Interstitial ordering on the pyrochlore lattice, with a hard core, V₃, V₃′ and V₄

The infinite pyrochlore lattice has sites (0,0,0), (1,1,0), (1,0,1), (0,1,1), repeated with periods (2,2,0), (2,0,2) and (0,2,2), with metric R² = x² + y² + z². Each site has an occupation n = 0 or 1, and H = Σ V nᵢnⱼ, counting each pair once, with couplings labelled by symmetry class. No two particles may form a pair of class 1 or 2. The particles model guest atoms in the octahedral sites of a spinel framework, ignoring any lower symmetry of the host.

class | R² | example | pairs per site
1 | 2 | (0,0,0) to (1,1,0) | 3
2 | 6 | (0,0,0) to (2,−1,1) | 6
3 | 8 | (0,0,0) to (−2,2,0), no site at its midpoint | 3
3′ | 8 | (0,0,0) to (2,2,0), a site at its midpoint | 3
4 | 10 | (0,0,0) to (−3,1,0) | 6

Bound the least energy per site E₀ at each filling θ from 0 to close packing, for (V₃, V₃′, V₄) = (5, −5, 1), (4, −2, 1), (5, −4, 2), (8, −7, 7) and (5, −5, 4).

With spatial averages θ = ⟨n⟩ and P = ⟨nᵢnⱼ⟩, the energy per site is E = 3V₃P₃ + 3V₃′P₃′ + 6V₄P₄. An inequality that holds in every state of a small cluster can be averaged over all the cluster's symmetry images. That makes it a linear constraint on these moments in any configuration, periodic or not. Below, a, b, c, … are the values on a cluster's sites, in order, and brackets give the classes of their pairs. Coexisting domains of two structures attain the chord between their points (θ, E). Kanamori's method proves a chord to be E₀ by writing E minus the chord as a sum of nonnegative terms.

For (5, −5, 1), E = 15P₃ − 15P₃′ + 6P₄. A search of periodic cells suggests these structures, with moments (θ, P₃, P₃′, P₄):
I: the empty lattice; (0, 0, 0, 0); E = 0
II: particles only at (0,1,1), with periods (2,0,2), (0,2,2), (2,2,−4) (8-site cell); (1/8, 1/24, 1/12, 0); E = −5/8
III: particles only where 5x + z ≡ 0, 2 mod 12 (24-site cell); (1/6, 1/18, 1/9, 1/36); E = −2/3
IV: particles only where x + y + z ≡ 0 mod 4 (4-site cell); (1/4, 1/4, 1/4, 0); E = 0

On the regular tetrahedron a (0,0,0), b (2,2,0), c (2,0,2), d (0,2,2) [bc, bd, cd in class 3; ab, ac, ad in 3′], the integer N = b+c+d−a has ⟨N⟩ = 2θ and ⟨N²⟩ = 4θ + 6P₃ − 6P₃′, so N(N−1) ≥ 0 gives L₁ = θ + 3P₃ − 3P₃′ ≥ 0.
Chord I–II is exact, as E + 5θ = 5L₁ + 6P₄ ≥ 0.
On the equilateral triangle a (0,0,0), b (2,2,0), c (2,0,2) [bc in 3; ab, ac in 3′], (b+c−a)(b+c−a−1) ≥ 0 gives L₂ = θ + P₃ − 2P₃′ ≥ 0.
On a (1,1,0), b (2,2,0), c (1,0,1), d (0,1,1), e (3,2,1), f (2,3,1), g (2,0,2), k (3,1,2), l (0,2,2), m (1,3,2), o (2,1,3), p (1,2,3) [42 pairs excluded; ak, am, bg, bl, ce, cp, df, do, ep, fo, gl, km in 3; ao, ap, bo, bp, cf, cm, de, dk, el, fg, gm, kl in 4], N = a+b+c+d+e+f+g+k+l+m+o+p has ⟨N⟩ = 12θ and ⟨N²⟩ = 12θ + 24P₃ + 24P₄, so (N−1)(N−2) ≥ 0 gives L₃ = 1 − 12θ + 12P₃ + 12P₄ ≥ 0.
Chord II–III is exact, as E − (−θ − 1/2) = L₁ + 6L₂ + (1/2)L₃ ≥ 0.
On a (1,1,0), b (2,2,0), c (1,0,1), d (0,1,1), e (3,2,1), f (2,3,1), g (2,0,2), k (3,1,2) [ab, ac, ad, ae, af, ag, bc, bd, be, bf, bk, cd, cg, ck, dg, ef, eg, ek, fk, gk excluded; ak, bg, ce, df in 3; cf, de, dk, fg in 4], N = a+b+c+d+e+f+g+k has ⟨N⟩ = 8θ and ⟨N²⟩ = 8θ + 8P₃ + 8P₄, so (N−1)(N−2) ≥ 0 gives L₄ = 1 − 8θ + 4P₃ + 4P₄ ≥ 0.
On a (0,0,0), b (2,2,0), c (3,2,1), d (2,0,2) [bc, cd excluded; bd in 3; ab, ad in 3′; ac in a further class 5, with R² = 14], N = b+c+d−a has ⟨N⟩ = 2θ and ⟨N²⟩ = 4θ + 2P₃ − 4P₃′ − 2P₅, so N(N−1) ≥ 0 gives θ + P₃ − 2P₃′ − P₅ ≥ 0. On the tetrahedron a (0,0,0), b (−3,1,0), c (−3,0,1), d (0,2,2) [bc excluded; ad in 3′; ab, ac in 4; bd, cd in 5], N = b+c+d−a has ⟨N⟩ = 2θ and ⟨N²⟩ = 4θ − 2P₃′ − 4P₄ + 4P₅, so N(N−1) ≥ 0 gives θ − P₃′ − 2P₄ + 2P₅ ≥ 0. Adding these two with weights 2 and 1 cancels P₅ and leaves L₅ = 3θ + 2P₃ − 5P₃′ − 2P₄ ≥ 0.
Chord III–IV is exact, as E − (8θ − 2) = 5L₂ + 2L₄ + L₅ ≥ 0.
On the tetrahedron a (4,0,0), b (1,1,0), c (2,2,0), d (1,0,1) [bc, bd, cd excluded; ac in 3; ab, ad in 4], N = b+c+d−a has ⟨N⟩ = 2θ and ⟨N²⟩ = 4θ − 2P₃ − 4P₄, so N(N−1) ≥ 0 gives L₆ = θ − P₃ − 2P₄ ≥ 0.
Also 1/4 − θ = (1/4)L₄ + L₆ + P₄, so IV is close-packed.

So at chemical potential μ the ground state has θ = 1/8 for −5 < μ < −1 and θ = 1/6 for −1 < μ < 8. A linear program at fixed θ also bounds E₀, starting from the range that the one-site moment leaves each term alone (Fréchet's inequalities). The table gives its bound at the θ of II, III and IV as larger clusters are admitted, and the worst gap there, relative to |E| = 2/3 of III.

θ | 1/8 | 1/6 | 1/4 | gap
each term alone (Fréchet) | −15/8 | −5/2 | −15/4 | 563%
plus L on ≤ 3 sites | −15/16 | −5/4 | −15/8 | 281%
plus L on ≤ 4 sites | −5/8 | −5/6 | −5/4 | 188%
plus L on ≤ 8 sites | −5/8 | −2/3 | 0 | 0
plus L on ≤ 12 sites | −5/8 | −2/3 | 0 | 0

For (4, −2, 1), E = 12P₃ − 6P₃′ + 6P₄. The candidates are:
I: θ = 0, E = 0
V: particles only where 5x − 3y + z ≡ 0 mod 12 (12-site cell); (1/12, 0, 1/36, 0); E = −1/6
III: θ = 1/6, E = 1/6
IV: θ = 1/4, E = 3/2

Chord I–V is exact, as E + 2θ = 2L₁ + 6P₃ + 6P₄ ≥ 0.
Chord V–III is exact, as E − (4θ − 1/2) = 2L₁ + (1/2)L₃ ≥ 0.
On a (1,1,0), b (2,2,0), c (1,0,1), d (0,1,1), e (3,2,1), f (2,3,1), g (2,0,2), k (3,1,2), l (2,1,3), m (0,3,3), add these lines, whose means follow the arrows:
  3m + d + f + l → 6θ
  df + dl + fl → 3P₃
  −3(dm + fm + lm) → −9P₃′
  −(al + bl + cf + de + dk + fg) → −6P₄
Over 46 allowed states the least sum is 0, so L₇ = 2θ + P₃ − 3P₃′ − 2P₄ ≥ 0.
Chord III–IV is exact, as E − (16θ − 5/2) = (5/2)L₄ + 2L₇ ≥ 0.
So θ = 1/12 for −2 < μ < 4 and θ = 1/6 for 4 < μ < 16. At θ = 1/4 the linear program's bound, with Fréchet's inequalities always kept, drops from 3/2 to 2/3 without L₄. No other single L matters there.

For (5, −4, 2), E = 15P₃ − 12P₃′ + 12P₄. The candidates are:
I: θ = 0, E = 0
V: θ = 1/12, E = −1/3
II: θ = 1/8, E = −3/8
III: θ = 1/6, E = −1/6
IV: θ = 1/4, E = 3/4

Chord I–V is exact, as E + 4θ = 4L₁ + 3P₃ + 12P₄ ≥ 0.
Chord V–II is exact, as E − (−θ − 1/4) = 4L₁ + (1/4)L₃ + 9P₄ ≥ 0.
On a (0,0,0), b (1,1,0), c (2,2,0), d (3,3,0), e (1,0,1), f (0,1,1), g (3,2,1), k (2,3,1), l (2,0,2), m (3,1,2), o (0,2,2), p (1,3,2), r (3,0,3), s (2,1,3), t (1,2,3), add:
  2(a + d + r) − (b + c + e + f + g + k + l + m + o + p + s + t) → −6θ
  bm + bp + cl + co + eg + et + fk + fs + gt + ks + lo + mp → 12P₃
  −(ac + al + ao + bd + dm + dp + er + gr + rt) → −9P₃′
  bs + bt + cs + ct + ek + ep + fg + fm + go + kl + lp + mo → 12P₄
Over 147 allowed states the least sum is −1, so L₈ = 1 − 6θ + 12P₃ − 9P₃′ + 12P₄ ≥ 0.
Chord II–III is exact, as E − (5θ − 1) = 3L₂ + (1/3)L₃ + (2/3)L₈ ≥ 0.
On the sites of L₇, add:
  2m − (a + b + c + d + e + f + g + k + l) → −7θ
  ak + bg + ce + df + dl + fl → 6P₃
  −(dm + fm + lm) → −3P₃′
  al + bl + cf + de + dk + fg → 6P₄
Over 46 allowed states the least sum is −1, so L₉ = 1 − 7θ + 6P₃ − 3P₃′ + 6P₄ ≥ 0.
Chord III–IV is exact, as E − (11θ − 2) = 3L₂ + 2L₉ ≥ 0.
So θ = 1/12 for −4 < μ < −1, θ = 1/8 for −1 < μ < 5 and θ = 1/6 for 5 < μ < 11.

For (8, −7, 7), E = 24P₃ − 21P₃′ + 42P₄. The candidates are:
I: θ = 0, E = 0
V: θ = 1/12, E = −7/12
II: θ = 1/8, E = −3/4
VI: particles only where 5x + 3y + z ≡ 2, 6 mod 12 (12-site cell); (1/6, 1/12, 1/9, 0); E = −1/3
IV: θ = 1/4, E = 3/4

Chord I–V is exact, as E + 7θ = 7L₁ + 3P₃ + 42P₄ ≥ 0.
Chord V–II is exact, as E − (−4θ − 1/4) = 7L₁ + (1/4)L₃ + 39P₄ ≥ 0.
On a (0,0,0), b (1,1,0), c (2,2,0), d (3,3,0), e (1,0,1), f (0,1,1), g (3,2,1), k (2,3,1), l (2,0,2), m (3,1,2), o (0,2,2), p (1,3,2), r (3,0,3), s (2,1,3), t (1,2,3), u (0,3,3), add:
  2(a + d + r + u) − (b + c + e + f + g + k + l + m + o + p + s + t) → −4θ
  bm + bp + cl + co + eg + et + fk + fs + gt + ks + lo + mp → 12P₃
  −(ac + al + ao + bd + dm + dp + er + fu + gr + ku + rt + su) → −12P₃′
  bs + bt + cs + ct + ek + ep + fg + fm + go + kl + lp + mo → 12P₄
Over 216 allowed states the least sum is −1, so L₁₀ = 1 − 4θ + 12P₃ − 12P₃′ + 12P₄ ≥ 0.
Chord II–VI is exact, as E − (10θ − 2) = (1/4)L₃ + (7/4)L₁₀ + 18P₄ ≥ 0.
Chord VI–IV is exact, as E − (13θ − 5/2) = (3/4)L₄ + (7/4)L₁₀ + 18P₄ ≥ 0.
So θ = 1/12 for −7 < μ < −4, θ = 1/8 for −4 < μ < 10 and θ = 1/6 for 10 < μ < 13.

For (5, −5, 4), E = 15P₃ − 15P₃′ + 24P₄. The candidates are:
I: θ = 0, E = 0
II: θ = 1/8, E = −5/8
IV: θ = 1/4, E = 0

Chord I–II is exact, as E + 5θ = 5L₁ + 24P₄ ≥ 0.
Chord II–IV is exact, as E − (5θ − 5/4) = (5/4)L₁₀ + 9P₄ ≥ 0.
So θ = 1/8 for −5 < μ < 5.

The searches whose results were kept took 0.5 s, with candidate clusters and inequalities already listed.